Zero-point energy of ²⁸Si¹³⁰Te from local energies

The ¹Σ⁺ state of ²⁸Si¹³⁰Te, not rotating, is modelled in cm⁻¹ on the whole line by

H = −1.435 d²/dx² + V, V = 39770y² + 1300y³ + 1100y⁴, y = 1 − e⁻ˣ < 1.

Here x = 1.4(r − 2.295) for a bond length r in Å, and the reduced mass 23.019 u gives the kinetic coefficient K = 1.435. V was fitted to CCSD(T)/def2-TZVPP energies from 2.06 to 2.60 Å (rms error 0.9 cm⁻¹ about its unrounded minimum) and made to keep a single well outside that range; the rounded numbers define H.

Enclose the lowest eigenvalue E₀, and test the spectroscopic formulas for ²⁸Si¹³⁰Te against it. All claims are about this model, not about experiment.

Bounds, including any figure marked "at least", are rounded outwards (lower ones down, upper ones up). Slacks and percentages come from the printed numbers.

Expanding, V = 39770(x² − 0.9673x³ + 0.562x⁴ + …). Perturbation theory then gives levels Y₀₀ + ωₑ(v + ½) − ωₑxₑ(v + ½)², with ωₑ = 2√(1.435·39770) = 477.7863539, ωₑxₑ = 1.3079780 and Dunham's constant Y₀₀ = 0.0086852.

A Morse curve D(y − η)² has levels (2v + 1)√(KD)(1 − η) − K(v + ½)². With D = 39396 and η = −8×10⁻⁵, V minus that curve is about −0.0002521 − 6.303y + 374y² + 1300y³ + 1100y⁴, which is at least −0.027 (lowest at y = 0.008). So

E₀ ≥ √(1.435·39396)·1.00008 − 1.435/4 − 0.027 ≥ 237.40.

For A = d/dx + W(y), H = K A†A + U with U = V − KW² + K(1 − y)dW/dy, so E₀ ≥ min U. A linear W repeats the Morse comparison. A term wy² in W would cancel the 1300y³ at w ≈ 2.72, and keeps U bounded below for |w| < √(1100/1.435) = 27.7. Take

W = −0.48366 + 166.48y + 2.72y²,
U ≈ 238.5631 − 0.0008128y − 5.903y² + 0.3905y³ + 1089y⁴.

U has minima 238.5551 at y = −0.052 and 238.5551 at y = 0.052, so E₀ ≥ 238.555. That removes 98% of the Morse bound's slack. It is still 0.020 under the best upper bound below, 238.5748132. In an uncertified grid solution the discarded K⟨A†A⟩ accounts for under 10⁻⁵ cm⁻¹, and the rest is the mean of U above the bound.

From above, take φ = exp(−166.02x − 166.5e⁻ˣ). Integrating by parts, 333⟨yⁿ⁺¹⟩ = (0.96 − n)⟨yⁿ⟩ + n⟨yⁿ⁻¹⟩, so ⟨y⟩ = 0.002883, ⟨y²⟩ = 0.00300265671, ⟨y³⟩ = 7.9369×10⁻⁶ and ⟨y⁴⟩ = 2.7002×10⁻⁵. The kinetic energy is 1.435·166.02/2, and

E₀ ≤ ⟨H⟩ ≈ 119.119350 + 119.415657 + 0.010318 + 0.029703, at most 238.57503.

The local energy Hφ/φ ≈ 238.597 − 9.557y − 11.43y² + 1300y³ + 1100y⁴ has variance σ² = 0.27893. Also V ≥ 39400(y + 0.0002)² − 1, which puts E₁ above 709.2. Temple's inequality, E₀ ≥ ⟨H⟩ − σ²/(E₁ − ⟨H⟩), then lowers ⟨H⟩ by 0.27893/(709.2 − 238.57503) ≈ 0.000593, to E₀ ≥ 238.57443.

Now multiply φ by a polynomial F(y). Any positive ψ gives Barta's bound E₀ ≥ min Hψ/ψ, which is the factorization with W = −ψ′/ψ; a linear program chooses F for it. Temple's bound uses the F of lowest energy (Ritz's). Each slack is the distance below 238.5748132, relative to the anharmonic shift |E₀ − ωₑ/2| = 0.318.

degree ≤ | Barta | slack | Temple | slack | Ritz (upper) | time
0 | 11.75 | 71300% | 238.57443 | 0.12% | 238.57503 | 300 ms
2 | 237.75 | 259% | 238.57443 | 0.12% | 238.57501 | 400 ms
4 | 238.532 | 13% | 238.5748129 | 9.4×10⁻⁵% | 238.5748133 | 400 ms
6 | 238.5736 | 0.38% | 238.5748131 | 3.1×10⁻⁵% | 238.5748132 | 700 ms
8 | 238.574801 | 0.0038% | 238.5748131 | 3.1×10⁻⁵% | 238.5748132 | 1.3 s

Barta's certificate for degree ≤ 6 is F = 1 + 0.0037465y + 0.008155y² − 0.8976y³ − 1.255y⁴ − 0.87y⁵ + 2.02y⁶. Its local energy dips to 238.57370 at y = −0.106, 238.57365 at y = −0.008 and 238.57364 at y = 0.085, while φ has an rms width of 0.055 in y. Sturm's theorem shows that neither F nor (H − 238.5736)(Fφ)/φ has a root with y ≤ 1.

Barta's bound passes Temple's for φ alone at degree 8. For ²⁸Si¹³⁰Te the best enclosure is 238.5748131 ≤ E₀ ≤ 238.5748132 cm⁻¹. Hence ωₑ/2 = 238.893 is too high by at least 0.31, ωₑ/2 − ωₑxₑ/4 = 238.56618 is too low by at least 0.0086 and ωₑ/2 − ωₑxₑ/4 + Y₀₀ = 238.5748677 is too high by at least 5.4×10⁻⁵.

Gaps and ratios use the printed bounds unless stated. Intermediate decimals and uncertified values are each rounded from full precision. The final lower bound is the table's at degree 6, and the worked certificates are lower rungs.